Barta and Temple with polynomials for a Coulomb-plus-quadratic potential in a disc

(a) A particle in the unit disc, with ψ = 0 on the boundary, has H = −∇² + V with V = 4/r + 20r² (ħ²/2m = 1). E₀ is its lowest energy with angular momentum ℓ = 1. Enclose E₀.
(b) As in (a), with V = 4/r + 30r².

Bounds are rounded outwards (lower ones down, upper ones up), the second level without V is rounded down, and energy variances are rounded up. Gaps and percentages come from the rounded numbers as printed.

(a) Writing ψ = re^(iθ)f(r) makes f a radial function in 4 dimensions, with ∇²f = f″ + 3f′/r and weight r³.

If f > 0 inside, Barta's inequality gives E₀ ≥ inf U, where U = Hf/f.

For f = (1 − r)(1 − 3r/5) = 1 − 8r/5 + 3r²/5, Hf = 44/(5r) − 56/5 + 12r/5 + 20r² − 32r³ + 12r⁴, and
  r(5 − 3r)(U − 26) = 44 − 142r + 78r² + 100r³ − 60r⁴ = (r − 1/2)²[(1 − r)(20 + 60r) + 204/5] + (361/5)(r − 12/19)² ≥ 0
so E₀ ≥ 26.

Without V the second level of this sector is j² > 49, with j the second zero of the Bessel function of order 1. As
  r(V − 64/5) = 4 − 64r/5 + 20r³ = 20r(r − 2/5)² + 16(r − 1/2)² ≥ 0
H's second level is E₁ ≥ 49 + 64/5 > 61 = ρ. If E₁ ≥ ρ, then (H − E₀)(H − ρ) ≥ 0, so a state of mean energy η < ρ and variance σ² gives Temple's bounds η − σ²/(ρ − η) ≤ E₀ ≤ η.

For f = 1 + r/2 − 3r² + 3r³/2, (H − 30)f = 5/(2r) − 4 − 99r/2 + 116r² − 35r³ − 60r⁴ + 30r⁵. Averaging over the normalized measure, ⟨rⁿ⟩ = 4/(n + 4). Then
  ‖f‖² = ⟨1 + r − 23r²/4 + 21r⁴/2 − 9r⁵ + 9r⁶/4⟩ = 1 + 4/5 − 23/6 + 21/4 − 4 + 9/10 = 7/60
  (f, (H − 30)f) = ⟨5/(2r) − 11/4 − 59r + 107r² + 331r³/2 − 1999r⁴/4 + 279r⁵ + 285r⁶/2 − 180r⁷ + 45r⁸⟩ = 10/3 − 11/4 − 236/5 + 214/3 + 662/7 − 1999/8 + 124 + 57 − 720/11 + 15 = −383/9240
  ‖(H − 30)f‖² = ⟨25/(4r²) − 20/r − 463/2 + 976r + 5389r²/4 − 11504r³ + 17551r⁴ − 2420r⁵ − 15665r⁶ + 11160r⁷ + 1500r⁸ − 3600r⁹ + 900r¹⁰⟩ = 25/2 − 80/3 − 463/2 + 3904/5 + 5389/6 − 46016/7 + 17551/2 − 9680/9 − 6266 + 44640/11 + 500 − 14400/13 + 1800/7 = 52366/45045
so η = 30 + (−383/9240)/(7/60) = 31957/1078 and σ² = (52366/45045)/(7/60) − (383/1078)² < 9.84. Thus E₀ ≥ 31957/1078 − 9.84/(61 − 31957/1078) > 29.33.

So 29.33 ≤ E₀ ≤ 29.65, a gap of 2.2% of the kinetic energy (14.7). Numerically (uncertified) E₀ ≈ 29.497. On the same scale the lower bounds 26.00 and 29.33 miss it by 24% and 1.1%, and the upper by 1.0%.

(b) For f = (1 − r)(1 − 3r/5) = 1 − 8r/5 + 3r²/5, Hf = 44/(5r) − 56/5 + 12r/5 + 30r² − 48r³ + 18r⁴, and
  r(5 − 3r)(U − 146/5) = 44 − 158r + 438r²/5 + 150r³ − 90r⁴ = (r − 1/2)²[(1 − r)(30 + 90r) + 56] + (841/10)(r − 15/29)² ≥ 0
so E₀ ≥ 146/5 = 29.2.

As
  r(V − 59/4) = 4 − 59r/4 + 30r³ = 30r(r − 5/12)² + 25(r − 2/5)² + r/24 ≥ 0
H's second level is E₁ ≥ 49 + 59/4 > 63 = ρ.

For f = 1 − r/2 − 3r²/2 + r³, (H − 33)f = 11/(2r) − 23 − 9r/2 + 167r²/2 − 48r³ − 45r⁴ + 30r⁵. Averaging over the normalized measure, ⟨rⁿ⟩ = 4/(n + 4). Then
  ‖f‖² = ⟨1 − r − 11r²/4 + 7r³/2 + 5r⁴/4 − 3r⁵ + r⁶⟩ = 1 − 4/5 − 11/6 + 2 + 5/8 − 4/3 + 2/5 = 7/120
  (f, (H − 33)f) = ⟨11/(2r) − 103/4 − 5r/4 + 503r²/4 − 106r³ − 603r⁴/4 + 208r⁵ + 9r⁶/2 − 90r⁷ + 30r⁸⟩ = 22/3 − 103/4 − 1 + 503/6 − 424/7 − 603/8 + 832/9 + 9/5 − 360/11 + 10 = −349/27720
  ‖(H − 33)f‖² = ⟨121/(4r²) − 253/r + 959/2 + 2251r/2 − 17395r²/4 + 1923r³/2 + 39217r⁴/4 − 8991r⁵ − 5481r⁶ + 9330r⁷ − 855r⁸ − 2700r⁹ + 900r¹⁰⟩ = 121/2 − 1012/3 + 959/2 + 4502/5 − 17395/6 + 3846/7 + 39217/8 − 3996 − 10962/5 + 37320/11 − 285 − 10800/13 + 1800/7 = 9245/8008
so η = 33 + (−349/27720)/(7/120) = 53012/1617 and σ² = (9245/8008)/(7/120) − (349/1617)² < 19.8. Thus E₀ ≥ 53012/1617 − 19.8/(63 − 53012/1617) > 32.12.

So 32.12 ≤ E₀ ≤ 32.79, a gap of 4.5% of the kinetic energy (14.9). Numerically (uncertified) E₀ ≈ 32.683. On the same scale the lower bounds 29.20 and 32.12 miss it by 23% and 3.8%, and the upper by 0.72%.